Eight neutrons in the 0j15/2 shell with an attraction in J = 14 pairs alone: bounds on the lowest I = 0 level

Eight neutrons occupy one j = 15/2 orbit, a finite basis of 16 states. In MeV,
H = −n₁₄,
where n_J counts the pairs of angular momentum J = 0, 2, …, 14. The lowest level thus has as many J = 14 pairs as its quantum numbers permit. Bound E, the lowest of the seven levels with total spin I = 0.

Bounds are rounded outwards (lower ones down, upper ones up), and the certificate's collected terms down. Gaps and percentages come from the printed numbers.

⟨H⟩ depends only on the mean n_J ≥ 0, so minimizing it under any conditions that every state obeys bounds E from below. There are 8·7/2 = 28 pairs, so E ≥ 28·(−1) = −28. Written as a sum over pairs, I² fixes X = 6 n₂ + 20 n₄ + 42 n₆ + 72 n₈ + 110 n₁₀ + 156 n₁₂ + 210 n₁₄ at I(I + 1) + 8·6·j(j + 1) = 3060. These sum rules give −14.58, at n₀ = 94/7 and n₁₄ = 102/7.

The square of the rank-k multipole operator (k = 2, …, 15) can't be negative. Recoupled into pairs, it is G_k = 8 + 2 Σ R_k(J) n_J ≥ 0, with R_k(J) = −16{15/2 15/2 J; 15/2 15/2 k} (a 6j symbol). With v particles unpaired (the seniority), the quasi-spin Casimir gives n₀ = (8 − v)(10 − v)/32. The levels divide into 1 with v = 0, 2 with v = 4, 3 with v = 6 and 1 with v = 8, so n₀ ≤ 5/2.

Of these 15 inequalities the minimum violates eight. Each step imposes the violated one that raises the bound most. Only the closest runners-up are named, and bounds come from the unrounded minima.
1. G₃ = 8 − (881790 n₀ + 642694 n₂ + 194470 n₄ − 236642 n₆ − 400722 n₈ − 164970 n₁₀ + 294294 n₁₂ + 248430 n₁₄)/440895 is −27.1 there. Imposing G₃ ≥ 0 gives E ≥ −12.47, at n₄ ≈ 9.53, n₆ ≈ 6.01 and n₁₄ ≈ 12.46. In its place, G₁₅ (which was −19) would give −13.05, G₅ (which was −32) would give −13.48 and G₇ (which was −24) would give −14.24.
2. G₄ = 8 + (529074 n₀ + 297882 n₂ − 57214 n₄ − 233478 n₆ − 82278 n₈ + 179010 n₁₀ + 85722 n₁₂ − 248430 n₁₄)/264537 is −11.1 there. Imposing G₄ ≥ 0 gives E ≥ −11.46, at n₀ ≈ 4.92, n₆ ≈ 6.08, n₈ ≈ 5.54 and n₁₄ ≈ 11.46. In its place, G₆ (which was −7.6) would give −12.33 and G₁₄ (which was −4.7) would give −12.36.
3. G₅ = 8 − (25194 n₀ + 9386 n₂ − 8758 n₄ − 7462 n₆ + 6738 n₈ + 4914 n₁₀ − 9438 n₁₂ + 11154 n₁₄)/12597 is −11 there. Imposing G₅ ≥ 0 gives E ≥ −10.55, at n₂ ≈ 1.8130, n₄ ≈ 8.5204, n₈ ≈ 3.1463, n₁₀ ≈ 3.9708 and n₁₄ ≈ 10.5495. In its place, G₁₅ (which was −2.8) would give −10.83.
4. G₆ = 8 + (125970 n₀ + 21242 n₂ − 55590 n₄ + 4802 n₆ + 39882 n₈ − 36270 n₁₀ + 16354 n₁₂ − 38870 n₁₄)/62985 is −5.71 there. Imposing G₆ ≥ 0 gives E ≥ −10.19, at n₀ ≈ 2.23, n₄ ≈ 4.80, n₆ ≈ 5.74, n₁₀ ≈ 4.43, n₁₂ ≈ 0.630 and n₁₄ ≈ 10.18. In its place, G₁₄ (which was −0.039) would give −10.55.
Now all 15 hold. For a certificate, subtract the conditions with rounded multipliers, collect terms, and give all 28 pairs the lowest coefficient:
H ≥ H − 0.18521 G₃ − 0.31115 G₄ − 0.2684 G₅ − 0.098948 G₆ + 0.0018654 (X − 3060)
≥ −12.6178 + 0.0870 n₀ + 0.0974 n₂ + 0.0870 n₄ + 0.0870 n₆ + 0.1436 n₈ + 0.0870 n₁₀ + 0.0870 n₁₂ + 0.0870 n₁₄
≥ −12.6178 + 28·0.0870 ≥ −10.19.
Leaving out one group at a time, the linear program falls to −14.25 without the odd-rank G_k and to −12.47 without the even-rank G_k, and can spare seniority.

Trial states in this sector bound E from above. The one of seniority 0, with n_J ≈ 2.50, 1.07, 1.93, 2.79, 3.64, 4.50, 5.36, 6.21, gives E ≤ −6.21. One of greatest G₂, with n_J ≈ 1.82, 0.80, 3.50, 3.49, 3.26, 3.43, 4.22, 7.47, gives E ≤ −7.46. The best I = 0 vector in 526 determinants (0.1 s), with n_J ≈ 1.66, 0.82, 3.51, 3.88, 2.85, 3.74, 4.04, 7.50, gives E ≤ −7.49. The best vector's excess of 2.70 MeV over −10.19 comes from the certificate's terms (multiplier times value in the unrounded state), led by 0.31115·3.97 for G₄ (46%), 0.2684·2.22 for G₅ (22%), 0.098948·4.87 for G₆ (18%), 0.18521·1.09 for G₃ (7%) and 0.0566·2.85 for n₈ (6%). The other 1% is rounding and smaller terms.

For O of the form a†a†a† (T1) or a†a†a (T2), the three-body terms of O†O + OO† ≥ 0 cancel, which leaves 40 matrix conditions on the n_J, of size ≤ 8. Step 4 violates 32, above all T2 at rank 9/2. That one implies 20 n₀ + 14 n₂ + 14 n₄ + 25 n₆ + 16 n₈ + 7 n₁₀ + 101 n₁₂ − 78 n₁₄ ≥ 0, where step 4 has −444, and this cut alone gives −8.86. With all 40, a minimum (uncertified) has n_J ≈ 1.42, 1.00, 3.52, 4.41, 2.26, 3.97, 3.69, 7.73.
conditions | E ≥ | gap | time
sum rules | −14.58 | 985% | <1 ms
linear program | −10.19 | 375% | 3 ms
+ T1 | −7.86 | 51% | 30 ms
+ T2 | −7.74 | 35% | 90 ms
Gaps to the upper bound are shares of the 0.72 MeV of binding below −6.77, the mean energy of all states. So −7.74 ≤ E ≤ −7.49 MeV, with the lower bound from the T2 row, whose own certificate isn't printed.

Adding ⟨H⟩ ≤ −7.49 and extremizing each n_J encloses its mean in the true lowest state.
J | linear program | + T1, T2
0 | 0.00 to 2.50 | 0.00 to 2.12
2 | 0.00 to 5.28 | 0.59 to 3.74
4 | 0.00 to 8.14 | 1.43 to 5.29
6 | 0.00 to 8.94 | 1.98 to 5.99
8 | 0.00 to 9.71 | 1.69 to 5.25
10 | 0.00 to 9.87 | 2.78 to 5.16
12 | 0.00 to 6.13 | 3.26 to 4.48
14 | 7.49 to 10.19 | 7.49 to 7.74